Sobolev-type inequalities for a three-term power-law potential in three dimensions

(a) A particle in three dimensions has H = −∇² + V with V = 4r³ + r² − 4/r (ħ²/2m = 1). E₀ is its lowest energy. Bound E₀ from below by integrals over the classically allowed region.
(b) As in (a), with V = 9r³ + r² − 4/r.

Bounds are rounded outwards (lower ones down, upper ones up), and integrals are rounded up. Gaps and percentages come from the rounded numbers as printed.

(a) The ground state has no node, so work among radial states. Here ∇²ψ = ψ″ + 2ψ′/r, with weight r².

On the line, a well −v binds with energy at most κ², where κ^(2p − 1) = Cₚ∫vᵖ, C₁ = 1/2, C₂ = 3/16 and C₃ = 5/36 (Keller's sharp form of Sobolev's inequality). In the variable ln r, H ≥ μ says that the well r²(μ − V) binds with κ ≤ 1/2. V increases, so for μ = V(R) it is enough that Cₚ∫r^(2p − 1)(μ − V)ᵖ dr over (0, R) is at most (1/2)^(2p − 1).

With r = Rs, μ − V = a(1 − s³) + b(1 − s²) + k(1/s − 1), where a = 4R³, b = R² and k = 4/R. Let Iₚ = ∫r^(2p − 1)(μ − V)ᵖ over (0, R).

I₁ = R²(3a/10 + b/4 + k/2) = 6R⁵/5 + R⁴/4 + 2R. At R = 0.45, with each term rounded up, that is at most 0.0222 + 0.0103 + 0.9 = 0.9325, within the allowed 1, so E₀ ≥ 4·0.45³ + 0.45² − 4/0.45 = −74897/9000 > −8.33.

I₂ = R⁴(9a²/140 + 13ab/126 + 5ak/42 + b²/24 + bk/10 + k²/12) = 36R¹⁰/35 + 26R⁹/63 + R⁸/24 + 40R⁶/21 + 2R⁵/5 + 4R²/3. At R = 0.6, with each term rounded up, that is at most 0.0063 + 0.0042 + 0.0007 + 0.0889 + 0.0312 + 0.48 = 0.6113, within the allowed 2/3, so E₀ ≥ 4·0.6³ + 0.6² − 4/0.6 = −2041/375 > −5.45.

I₃ = R⁶(a³/60 + 73a²b/1848 + 13a²k/330 + 269ab²/8580 + 74abk/1155 + 4ak²/105 + b³/120 + 11b²k/420 + 9bk²/280 + k³/60) = 16R¹⁵/15 + 146R¹⁴/231 + 269R¹³/2145 + R¹²/120 + 416R¹¹/165 + 1184R¹⁰/1155 + 11R⁹/105 + 256R⁷/105 + 18R⁶/35 + 16R³/15. At R = 0.54, with each term rounded up, that is at most 0.0002 + 0.0002 + 0.0001 + 0.0001 + 0.0029 + 0.0022 + 0.0005 + 0.0327 + 0.0128 + 0.168 = 0.2197, within the allowed 9/40, so E₀ ≥ 4·0.54³ + 0.54² − 4/0.54 > −6.49.

Upper bound. The mean energy of any trial state is at least E₀. The state ψ = e^(−ar) has ⟨rⁿ⁺¹⟩/⟨rⁿ⟩ = (n + 3)/(2a), and kinetic energy a². So ⟨H⟩ = a² + 30/a³ + 3/a² − 4a, which has a minimum near a = 2.83, and a = 3 gives E₀ ≤ 9 + 10/9 + 1/3 − 12 = −14/9 < −1.55.

A more flexible state does better. Take ψ = (1 + 4r)φ with φ = e^(−4r), so that ψ′/φ = −16r. Averaging over the normalized φ², ⟨rⁿ⁺¹⟩/⟨rⁿ⟩ = (n + 3)/8, so ⟨1/r⟩ = 4, ⟨r⟩ = 3/8, ⟨r²⟩ = 3/16, ⟨r³⟩ = 15/128, ⟨r⁴⟩ = 45/512 and ⟨r⁵⟩ = 315/4096. Then
  norm = ⟨16r² + 8r + 1⟩ = 3 + 3 + 1 = 7
  kinetic = ⟨256r²⟩ = 48
  potential = ⟨64r⁵ + 48r⁴ + 12r³ + r² − 64r − 32 − 4/r⟩ = 315/64 + 135/32 + 45/32 + 3/16 − 24 − 32 − 16 = −3921/64
and E₀ ≤ (48 − 3921/64)/7 = −849/448 < −1.89.

So −5.45 ≤ E₀ ≤ −1.89, a gap of 50% of the kinetic energy (7.18). Numerically (uncertified) E₀ ≈ −2.003. On the same scale the lower bounds −8.33, −5.45 and −6.49 miss it by 88%, 48% and 62%, and the upper bounds −1.55 and −1.89 by 6.3% and 1.6%.

(b) With r = Rs, μ − V = a(1 − s³) + b(1 − s²) + k(1/s − 1), where a = 9R³, b = R² and k = 4/R.

I₁ = R²(3a/10 + b/4 + k/2) = 27R⁵/10 + R⁴/4 + 2R. At R = 0.45, with each term rounded up, that is at most 0.0499 + 0.0103 + 0.9 = 0.9602, within the allowed 1, so E₀ ≥ 9·0.45³ + 0.45² − 4/0.45 > −7.87.

I₂ = R⁴(9a²/140 + 13ab/126 + 5ak/42 + b²/24 + bk/10 + k²/12) = 729R¹⁰/140 + 13R⁹/14 + R⁸/24 + 30R⁶/7 + 2R⁵/5 + 4R²/3. At R = 0.57, with each term rounded up, that is at most 0.0189 + 0.0059 + 0.0005 + 0.147 + 0.0241 + 0.4332 = 0.6296, within the allowed 2/3, so E₀ ≥ 9·0.57³ + 0.57² − 4/0.57 > −5.03.

I₃ = R⁶(a³/60 + 73a²b/1848 + 13a²k/330 + 269ab²/8580 + 74abk/1155 + 4ak²/105 + b³/120 + 11b²k/420 + 9bk²/280 + k³/60) = 243R¹⁵/20 + 1971R¹⁴/616 + 807R¹³/2860 + R¹²/120 + 702R¹¹/55 + 888R¹⁰/385 + 11R⁹/105 + 192R⁷/35 + 18R⁶/35 + 16R³/15. At R = 0.5, with each term rounded up, that is at most 0.0004 + 0.0002 + 0.0001 + 0.0001 + 0.0063 + 0.0023 + 0.0003 + 0.0429 + 0.0081 + 0.1334 = 0.1941, within the allowed 9/40, so E₀ ≥ 9·0.5³ + 0.5² − 4/0.5 = −53/8 > −6.63.

Upper bound. The state ψ = e^(−a²r²/2) has ⟨rⁿ⁺²⟩/⟨rⁿ⟩ = (n + 3)/(2a²) and ⟨r⟩ = 2/(√π·a), and kinetic energy 3a²/2. So ⟨H⟩ = 3a²/2 + 36/(√π·a³) + 3/(2a²) − 8a/√π, which has a minimum near a = 2.31, and a = 5/2 gives E₀ ≤ 75/8 + 288/(125√π) + 6/25 − 20/√π < −0.36.

A more flexible state does better. Take ψ = (1 + 9r/2)φ with φ = e^(−9r/2), so that ψ′/φ = −81r/4. Averaging over the normalized φ², ⟨rⁿ⁺¹⟩/⟨rⁿ⟩ = (n + 3)/9, so ⟨1/r⟩ = 9/2, ⟨r⟩ = 1/3, ⟨r²⟩ = 4/27, ⟨r³⟩ = 20/243, ⟨r⁴⟩ = 40/729 and ⟨r⁵⟩ = 280/6561. Then
  norm = ⟨81r²/4 + 9r + 1⟩ = 3 + 3 + 1 = 7
  kinetic = ⟨6561r²/16⟩ = 243/4
  potential = ⟨729r⁵/4 + 405r⁴/4 + 18r³ + r² − 81r − 36 − 4/r⟩ = 70/9 + 50/9 + 40/27 + 4/27 − 27 − 36 − 18 = −1783/27
and E₀ ≤ (243/4 − 1783/27)/7 = −571/756 < −0.75.

So −5.03 ≤ E₀ ≤ −0.75, a gap of 50% of the kinetic energy (8.58). Numerically (uncertified) E₀ ≈ −0.907. On the same scale the lower bounds −7.87, −5.03 and −6.63 miss it by 81%, 48% and 67%, and the upper bounds −0.36 and −0.75 by 6.4% and 1.8%.